Onsager's bound for 22 line charges in an anisotropic harmonic trap

22 classical line charges (or point vortices) move in a plane: 12 of kind A (charge q = 1) and 10 of kind B (charge q = 2). A pair at distance r has the energy −qq′ ln r, and the trap gives each particle q(2x² + 3y²)/2. Enclose the lowest energy E₀.

Bounds are rounded outwards (lower ones down, upper ones up). Gaps come from the printed bounds.

Onsager's idea is to smear each charge over a disc of radius a. By Newton's theorem that can only lower the repulsions, and it adds the self-energy q²(1/8 − ½ ln a). The result is a charged fluid, whose energy is convex in its density, so it can't lie below the fluid's equilibrium.

The fluid. A uniform ellipse with charge Q = 32 and semi-axes X, Y has the inner field 2Q(x/X, y/Y)/(X + Y). To cancel the trap it needs X(X + Y) = 32 and Y(X + Y) = 64/3. So (X + Y)² = 160/3, X = 4.3818 and Y = 2.9212. Its energy is Q²[3/8 − ½ ln((X + Y)/2)] = 1024[3/8 − ¼ ln(40/3)] = −279.1084.

Smearing also raises a particle's trap energy by (5/8)qa². The two costs are least at a² = (2/5)q, when the disc has the fluid's density, and then total q²(3/8 − ½ ln a). The table uses the unrounded a.
kind | a | cost each | cost in all
A | 0.6325 | 0.604073 | 7.2489
B | 0.8944 | 1.723144 | 17.2314
Subtracting 24.4803 gives E₀ ≥ −303.589.

The best of 300 numerical descents gives −303.589 ≤ E₀ ≤ −303.403. Smearing adds 5.200 to each of its second moments Σqx², which the table compares with the fluid's.
axis | fluid's edge | farthest particle | fluid's moment | crystal's | smeared crystal's
x | 4.38 | 3.89 | 153.6 | 148.3 | 153.5
y | 2.92 | 2.23 | 68.27 | 63.16 | 68.36

Overlapping discs account for 8.4% of the gap (uncertified, from unrounded values): 10 AA pairs within 1.26, the closest at 1.07 (2.1%); 18 AB pairs within 1.53, the closest at 1.31 (3.9%) and 14 BB pairs within 1.79, the closest at 1.59 (2.4%). The rest is the smeared crystal's energy above the fluid's. Relative to Σq² = 52, the gap is 0.36%. Other shapes, each at its best size, do no better:
smearing | lower bound | gap
hollow rings | −306.10 | 5.2%
Gaussian clouds | −304.60 | 2.3%
discs of one radius, 0.806 | −304.209 | 1.6%